Three lower bounds compared for a quadratic-plus-sextic potential in four dimensions

(a) A particle in four dimensions has H = −∇² + V with V = 9r⁶ − r² (ħ²/2m = 1). E₀ is its lowest energy with angular momentum ℓ = 1. Bound E₀ by a solvable potential, by a factorization and by Temple's inequality.
(b) As in (a), with V = 9r⁶ − 9r².

Bounds are rounded outwards (lower ones down, upper ones up), and energy variances are rounded up. Gaps, percentages and ratios of misses come from the rounded numbers as printed.

(a) Writing ψ = rYf(r), with Y a spherical harmonic, makes f a radial function in 6 dimensions, with ∇²f = f″ + 5f′/r and weight r⁵.

The harmonic potential V₀ = 16r² has levels eₙ = 4(4n + 6). Since
  V − V₀ + 9 = 9r⁶ − 17r² + 9 = (r² − 4/5)²(9r² + 239/20) + (49/20)(r² − 26/35)² ≥ 0
min–max gives E₀ ≥ 24 − 9 = 15.

For real W(r), integrating ‖f′ + Wf‖² by parts gives H = A†A + U, with A = d/dr + W and U = V + div W − W², where div W = W′ + 5W/r (it is enough to treat f that vanish near r = 0). As A†A ≥ 0, E₀ ≥ inf U, and a number lies under U if the difference can be written with no negative term. With W = br² + a/r, U = 9r⁶ − b²r⁴ − r² + (7b − 2ab)r + (4a − a²)/r², and inf U is largest near a = 0.364 and b = 4.37. For W = 35r²/8 + 3/(8r),
  div W = 245r/8 + 3/(2r²) and W² = 1225r⁴/64 + 105r/32 + 9/(64r²)
  U = 9r⁶ − 1225r⁴/64 − r² + 875r/32 + 87/(64r²)
  r²(U − 35/2) = 9r⁸ − 1225r⁶/64 − r⁴ + 875r³/32 − 35r²/2 + 87/64 = (r − 1)²[(r − 1/2)²(9r⁴ + 27r³ + 2087r²/64 + 1509r/64 + 5903/7936) + (625/496)(r − 193/200)²] + r³/16 ≥ 0
so E₀ ≥ 35/2 = 17.5.

Let E₁ be the next level in this sector. The harmonic potential V₀ = 25r² has levels eₙ = 5(4n + 6). Since
  V − V₀ + 137/8 = 9r⁶ − 26r² + 137/8 = (r² − 1)²(9r² + 16) + 2(r² − 3/4)² ≥ 0
min–max gives E₁ ≥ 50 − 137/8 = 263/8. If E₁ ≥ ρ, then (H − E₀)(H − ρ) ≥ 0, so a state of mean energy η < ρ and variance σ² gives Temple's bounds η − σ²/(ρ − η) ≤ E₀ ≤ η.

For f = φ = e^(−5r²/2), (H − 30)f = (9r⁶ − 26r²)φ. Averaging over the normalized φ², ⟨rⁿ⁺²⟩/⟨rⁿ⟩ = (n + 6)/10, so ⟨r²⟩ = 3/5, ⟨r⁴⟩ = 12/25, ⟨r⁶⟩ = 12/25, ⟨r⁸⟩ = 72/125 and ⟨r¹²⟩ = 4032/3125. Then
  (f, (H − 30)f) = ⟨9r⁶ − 26r²⟩ = 108/25 − 78/5 = −282/25
  ‖(H − 30)f‖² = ⟨81r¹² − 468r⁸ + 676r⁴⟩ = 326592/3125 − 33696/125 + 8112/25 = 498192/3125
so η = 30 − 282/25 = 468/25 and σ² = 498192/3125 − (282/25)² < 32.2. Thus E₀ ≥ 468/25 − 32.2/(263/8 − 468/25) > 16.44.

So 17.50 ≤ E₀ ≤ 18.72, a gap of 6.7% of the height above the bottom of the well (18.2). Numerically (uncertified) E₀ ≈ 18.083. On the same scale the lower bounds 15.00, 17.50 and 16.44 miss it by 17%, 3.2% and 9.0%, and the upper by 3.5%. Here the factorization comes 1.643/0.583 ≈ 2.8 times closer than Temple's inequality.

(b) The harmonic potential V₀ = 9r² has levels eₙ = 3(4n + 6). Since
  V − V₀ + 59/6 = 9r⁶ − 18r² + 59/6 = 9r²(r² − 5/6)² + 15(r² − 97/120)² + 31/960 ≥ 0
min–max gives E₀ ≥ 18 − 59/6 = 49/6.

With W = br³ + ar, U = (9 − b²)r⁶ − 2abr⁴ + (−a² + 8b − 9)r² + 6a, and inf U is largest near a = 2.00 and b = 2.15. For W = 11r³/5 + 2r,
  div W = 88r²/5 + 12 and W² = 121r⁶/25 + 44r⁴/5 + 4r²
  U = 104r⁶/25 − 44r⁴/5 + 23r²/5 + 12
  U − 1283/108 = 104r⁶/25 − 44r⁴/5 + 23r²/5 + 13/108 = (r² − 13/12)²(104r²/25 + 173/1950) + (81/650)(r² − 13/36)² ≥ 0
so E₀ ≥ 1283/108 > 11.87.

The harmonic potential V₀ = 25r² has levels eₙ = 5(4n + 6). Since
  V − V₀ + 51/2 = 9r⁶ − 34r² + 51/2 = 9r²(r² − 7/6)² + 21(r² − 185/168)² + 47/1344 ≥ 0
min–max gives E₁ ≥ 50 − 51/2 = 49/2.

For f = (1 + 3r²)φ with φ = e^(−3r²), (H − 13)f = (27r⁸ + 9r⁶ − 135r⁴ + 96r² − 13)φ. Averaging over the normalized φ², ⟨rⁿ⁺²⟩/⟨rⁿ⟩ = (n + 6)/12, so ⟨r²⟩ = 1/2, ⟨r⁴⟩ = 1/3, ⟨r⁶⟩ = 5/18, ⟨r⁸⟩ = 5/18, ⟨r¹⁰⟩ = 35/108, ⟨r¹²⟩ = 35/81, ⟨r¹⁴⟩ = 35/54 and ⟨r¹⁶⟩ = 175/162. Then
  ‖f‖² = ⟨9r⁴ + 6r² + 1⟩ = 3 + 3 + 1 = 7
  (f, (H − 13)f) = ⟨81r¹⁰ + 54r⁸ − 396r⁶ + 153r⁴ + 57r² − 13⟩ = 105/4 + 15 − 110 + 51 + 57/2 − 13 = −9/4
  ‖(H − 13)f‖² = ⟨729r¹⁶ + 486r¹⁴ − 7209r¹² + 2754r¹⁰ + 19251r⁸ − 26154r⁶ + 12726r⁴ − 2496r² + 169⟩ = 1575/2 + 315 − 3115 + 1785/2 + 10695/2 − 7265 + 4242 − 1248 + 169 = 251/2
so η = 13 + (−9/4)/7 = 355/28 and σ² = (251/2)/7 − (9/28)² = 13975/784. Thus E₀ ≥ 355/28 − (13975/784)/(49/2 − 355/28) = 7395/662 > 11.17.

So 11.87 ≤ E₀ ≤ 12.68, a gap of 5.1% of the height above the bottom of the well (15.9). Numerically (uncertified) E₀ ≈ 12.450. On the same scale the lower bounds 8.16, 11.87 and 11.17 miss it by 27%, 3.6% and 8.1%, and the upper by 1.4%. Here the factorization comes 1.28/0.58 ≈ 2.2 times closer than Temple's inequality.